Enclosing the natural occupation numbers of 4-chlorophenol

4-Chlorophenol, C₆H₅ClO, is the planar ring C(OH)–CH–CH–C(Cl)–CH–CH, numbered 1 to 6 in that order, with O7 on C1 and Cl8 on C4. The ring atoms lie on a circle in the yz plane, with z pointing from its centre to C1 and numbers increasing from +z towards +y, and outside bonds are radial (120° angles within substituents, O–H turned towards the next ring atom). It has C1–C2 = 1.41, C2–C3 = 1.40, C3–C4 = 1.40, C4–C5 = 1.40, C5–C6 = 1.40, C6–C1 = 1.40, C1–O7 = 1.35, C4–Cl8 = 1.75, O–H = 0.97 and C–H = 1.09 Å. Ĥ is the Coulomb Hamiltonian of 10 π electrons (56 more are frozen) in 8 orbitals: π₁² π₂² π₃² π₄² π₅² of Hartree–Fock (RHF) in cc-pVDZ, and the 3 virtual π combinations closest to the STO-3G space. Its rounded integrals define a finite-basis problem, not the continuum one. Energies are in mEh, with totals counted from E(RHF) = −764.502 Eh. The Fock levels are π₁ −599 (61% on O7), π₂ −528 (34% on Cl8), π₃ −451 (53% on Cl8), π₄ −354 (26% each on C2 and C6), π₅ −313 (26% on C4), π₆ 219 (31% on C5), π₇ 227 (32% on C1) and π₈ 445 (19% on C1). Percentages are uncertified weights of orbitals on atoms and, below, of vectors in excitations i → a of the RHF determinant (only the largest are listed).

ψ is the lowest of 1176 ¹A′ states (in Cs), and n₁ ≥ … ≥ n₈ are the eigenvalues of its spin-summed one-electron density matrix. Given sharp floors L under its energy and β under the next level, bound them from the energies E and occupations of trial states φ: configuration interaction truncated by excitation rank. Bounds are rounded outwards. Widths are taken from the printed bounds; other table entries, intermediate steps and diagnostics use unrounded values.

As an exception, sums of occupations come from their rounded bounds. The margin (±) from Weyl's inequality is rounded up.

The second ¹A′ level (44% π₅ → π₆), rounded down, is β = 169. A verified Cholesky factorization of Ĥ − β plus a rank-one term proves that only ψ lies below it (this step needs the whole matrix, and is not timed below). A converged Temple bound gives L ≈ −66.8173. By Eckart, the angle between φ and ψ has sin²θ ≤ (E − L)/(β − L). Half of any orbital's occupation is a probability, sin²α, and no measurement separates two states by more than their angle, so α moves by at most θ. By min–max this holds for each n_k.

CISD lies 4.0153 above L, so θ ≤ arcsin √(4.0153/235.817) ≈ 0.1309. Its n₆ = 0.0666 has α = 0.1836, so ψ's lies between 2 sin²(0.1836 − θ) and 2 sin²(0.1836 + θ), in [0.005, 0.192]. Its n₅ = 1.9361 has α = 1.3911, so ψ's lies between 2 sin²(1.3911 − θ) and 2 sin²(1.3911 + θ), in [1.813, 1.996]. Weyl's inequality with the trace distance gives only n₆ = 0.0666 ± 0.261, which does not even prove it positive. The last column divides by the uncertified true n₆ = 0.0796.
φ | dimension | ms to find φ | E − L | θ ≤ | true θ (uncertified) | n₅ of φ | of ψ | n₆ of φ | of ψ | width/n₆
RHF | 1 | <0.1 | 66.8 | 0.562 | 0.31 | 2 | [1.433, 2] | 0 | [0, 0.567] | 7.1
CISD | 136 | 2 | 4.02 | 0.131 | 0.059 | 1.9361 | [1.813, 1.996] | 0.0666 | [0.005, 0.192] | 2.3
CISDT | 466 | 21 | 3.06 | 0.115 | 0.049 | 1.9330 | [1.827, 1.991] | 0.0698 | [0.010, 0.177] | 2.1
CISDTQ | 901 | 120 | 0.0329 | 0.0119 | 0.0037 | 1.9234 | [1.914, 1.933] | 0.0794 | [0.070, 0.089] | 0.24
CISDTQ5 | 1126 | 210 | 0.0294 | 0.0112 | 0.0035 | 1.9234 | [1.914, 1.932] | 0.0795 | [0.070, 0.089] | 0.24

With CISDTQ5's θ ≤ 0.0112:
occupation | φ's natural orbital | in φ | α | in ψ
n₁ | 49% π₂ | 1.9998 | 1.5603 | [1.99906, 2]
n₂ | 76% π₁ | 1.9989 | 1.5477 | [1.9976, 1.9998]
n₃ | 40% π₃ | 1.9661 | 1.4402 | [1.960, 1.972]
n₄ | 96% π₄ | 1.9236 | 1.3740 | [1.914, 1.932]
n₅ | 86% π₅ | 1.9234 | 1.3739 | [1.914, 1.932]
n₆ | 98% π₆ | 0.0795 | 0.2007 | [0.070, 0.089]
n₇ | 98% π₇ | 0.0766 | 0.1970 | [0.068, 0.086]
n₈ | 100% π₈ | 0.0322 | 0.1272 | [0.026, 0.039]

The weak occupations, from n₆ on, add up to [0.164, 0.214], while 10 less the others gives [0.164, 0.216]. Between 0.02 and 1.98, a common rule for choosing active orbitals, lie n₃ to n₈, and provably no others. Lowering L by 0.1 would widen n₆ to [0.062, 0.099], by 1 to [0.036, 0.139] and by 10 to [0, 0.310].